18 spin-polarized electrons on Haldane's sphere at 2l = 26 with softened Coulomb repulsion in the n = 1 level

N = 18 spin-polarized electrons share the 27 orbitals of one Landau level on a sphere, a finite shell with l = 13. That is one flux quantum below the value 2l = (3/2) N of the conjugate Laughlin ν = 2/3 state. With n_m the number of pairs of angular momentum 2l − m (m odd), and Haldane's pseudopotentials V_m as coefficients,
H = 0.3891 n₁ + 0.3128 n₃ + 0.2556 n₅ + 0.2222 n₇ + 0.2008 n₉ + 0.1861 n₁₁ + 0.1755 n₁₃ + 0.1677 n₁₅ + 0.1619 n₁₇ + 0.1576 n₁₉ + 0.1545 n₂₁ + 0.1525 n₂₃ + 0.1514 n₂₅.
These are the rounded values for 1/√(r² + 1) (in units of e²/εℓ) in the n = 1 Landau level, with r the chord in magnetic lengths ℓ and radius √12. There is no neutralizing background. Bound the ground-state energy E.

Bounds are rounded outwards (lower ones down, upper ones up), and the certificate's constant down. Gaps come from the printed numbers.

The 13 numbers n_m ≥ 0 sum to 153. Spread evenly over the pair states they give 36.727, the mean energy of all 4,686,825 states. The occupations 011111111000000111111111100 of the L_z orbitals give E ≤ 36.221. An unrestricted determinant (0.3 s) gives E ≤ 36.160. The best vector in 94,257 occupation states (26 s) gives E ≤ 36.076. Gaps to the best upper bound are given as shares of the 0.651 gained below that mean.

Minimizing ⟨H⟩ over mean n_m, under conditions that every state obeys, bounds E from below. The rank-k density multipole has the square G_k = 18 + 2 Σ R_k(m) n_m ≥ 0, where the 6j symbol in R_k(m) = 27(−1)^m{13 13 26−m; 13 13 k} makes it a polynomial in x = (26 − m)(27 − m)/364 − 1: R₁ = x, R₂ = (1092 x² + 3 x − 364)/725. The nine holes form h_m = n_m − (1/3) w_m ≥ 0 pairs in a channel of w_m states, so n₁ ≥ 17, n₃ ≥ 47/3, n₅ ≥ 43/3 and so on.
With G₁ alone, the minimum 32.341 has n₇ ≈ 75.65 and n₉ ≈ 77.35, where R₁ ≈ 0.044, −0.159 and G₁ = 0. Dually, with rounded multipliers, every V_m ≥ 0.2175 + 0.1053 R₁, and Σ R_k n_m ≥ −9, so E ≥ 153·0.2175 − 9·0.1053 ≥ 32.329.
With G₁ and G₂ alone, the minimum 34.813 has n₅ ≈ 104.70, n₇ ≈ 10.45 and n₂₅ ≈ 37.86, where R₂ ≈ −0.392, −0.499, 0.984 and G₁ = G₂ = 0. Dually, again with rounded multipliers, every V_m ≥ 0.2374 + 0.1282 R₁ + 0.0421 R₂, so E ≥ 153·0.2374 − 9·0.1703 ≥ 34.789.
With G₁, …, G₃ alone, the minimum 35.863 has n₁ ≈ 18.38, n₅ ≈ 70.92, n₁₅ ≈ 46.97 and n₁₇ ≈ 16.74, where R₃ ≈ 0.049, −0.364, 0.314, 0.068 and G₁ = G₂ = G₃ = 0.
With G₁, …, G₄ alone, the minimum 35.892 has n₁ ≈ 22.04, n₅ ≈ 42.40, n₇ ≈ 33.89, n₁₅ ≈ 16.66 and n₁₇ ≈ 38.00, where R₄ ≈ −0.256, 0.111, 0.370, −0.430, −0.354 and G₁ = G₂ = G₃ = G₄ = 0.
Each row gives the bound, and the multipole that its minimum violates most, both from unrounded n_m.
conditions | E ≥ | gap | worst multipole | time
G_k, k ≤ 1 | 32.341 | 574% | G₂ = −129 | <1 ms
G_k, k ≤ 2 | 34.813 | 194% | G₃ = −133 | <1 ms
G_k, k ≤ 3 | 35.863 | 33% | G₇ = −59 | <1 ms
G_k, k ≤ 4 | 35.892 | 28% | G₇ = −39 | <1 ms
G_k, k ≤ 5 | 35.892 | 28% | G₇ = −39 | <1 ms
G_k, k ≤ 6 | 35.895 | 28% | G₇ = −60 | 1 ms
G_k, k ≤ 8 | 35.956 | 18% | G₉ = −32 | 2 ms
G_k, k ≤ 10 | 35.970 | 16% | G₁₃ = −32 | 3 ms
G_k, k ≤ 12 | 35.970 | 16% | G₁₃ = −32 | 3 ms
G_k, k ≤ 16 | 35.983 | 14% | G₂₅ = −1.4 | 7 ms
G_k, k ≤ 20 | 35.983 | 14% | G₂₅ = −1.4 | 8 ms
G_k, k ≤ 26 | 35.983 | 14% | all ≥ 0 | 10 ms
all G_k, holes | 35.995 | 12% | all ≥ 0 | 20 ms
Onsager's choice, subtracting the potential's own multipole expansion, gives 35.915 (gap 25%).

A rounded certificate for the full linear program subtracts
0.07246 G₁ + 0.03102 G₂ + 0.00894 G₃ + 0.00076 G₇ + 0.00007 G₁₃ + 0.00029 G₁₄ + 0.00052 G₁₅ + 0.00319 h₃ + 0.00003 h₁₃ + 0.00157 h₂₁ + 0.00302 h₂₃ + 0.00503 h₂₅
from H, leaving the constant −1.985000 and pair energies ≥ 0.248231. So E ≥ 153·0.248231 − 1.985000 ≥ 35.994. The best trial state's excess of 0.082 over that sits, by unrounded values, in G₃ (29%), G₂ (26%), h₃ (21%), G₇ (7%) and G₁ (6%), with the other 11% in smaller terms. The unrounded certificate, which isn't printed, proves the stronger 35.995.

For cubic O, O†O + OO† has no three-body part, so it constrains the n_m too. Its positivity for O = a†a†a† (T1: 35 blocks up to 5×5, 40 ms) leaves the bound as it is. Adding O = a†a†a (T2: 39 blocks up to 13×13, 0.2 s) gives 36.045 (gap 4.8%). In all, 36.045 ≤ E ≤ 36.076, with the lower bound from the run with T2, whose own certificate isn't printed.

The mean n_m for m ≤ 19 at each optimum, and the structure factor from all the unrounded n_m (uncertified):
m | x | spread evenly | linear program | + T1, T2 | best trial
1 | 0.79 | 22.23 | 17.97 | 18.40 | 17.65
3 | 0.52 | 20.49 | 15.67 | 18.29 | 20.88
5 | 0.27 | 18.74 | 31.95 | 23.95 | 22.39
7 | 0.04 | 17.00 | 14.49 | 18.31 | 17.67
9 | −0.16 | 15.26 | 13.96 | 14.88 | 14.31
11 | −0.34 | 13.51 | 10.80 | 12.73 | 12.65
13 | −0.50 | 11.77 | 9.00 | 11.09 | 11.74
15 | −0.64 | 10.03 | 13.65 | 10.02 | 10.77
17 | −0.75 | 8.28 | 9.94 | 8.83 | 9.17
19 | −0.85 | 6.54 | 8.58 | 7.12 | 7.03
G_k/18 for k = 1, …, 12, linear program: 0, 0, 0, 0.37, 1.53, 0.38, 0, 0.17, 0.30, 0.97, 1.03, 0.54.
+ T1, T2: 0.00, 0.02, 0.11, 0.64, 0.84, 0.41, 0.31, 0.33, 0.48, 0.60, 0.56, 0.44.
Best trial: 0.004, 0.04, 0.15, 0.39, 0.89, 0.55, 0.43, 0.44, 0.46, 0.48, 0.43, 0.36.

Adding ⟨H⟩ ≤ 36.076 and extremizing each quantity proves that every ground state has 17.00 ≤ ⟨n₁⟩ ≤ 20.55, 15.66 ≤ ⟨n₃⟩ ≤ 23.97, 2.83 ≤ ⟨G₅⟩ ≤ 22.28 and G₁ ≤ 0.416. As L(L + 1) = 182 G₁, its angular momentum is L ≤ 8, out of a possible 81.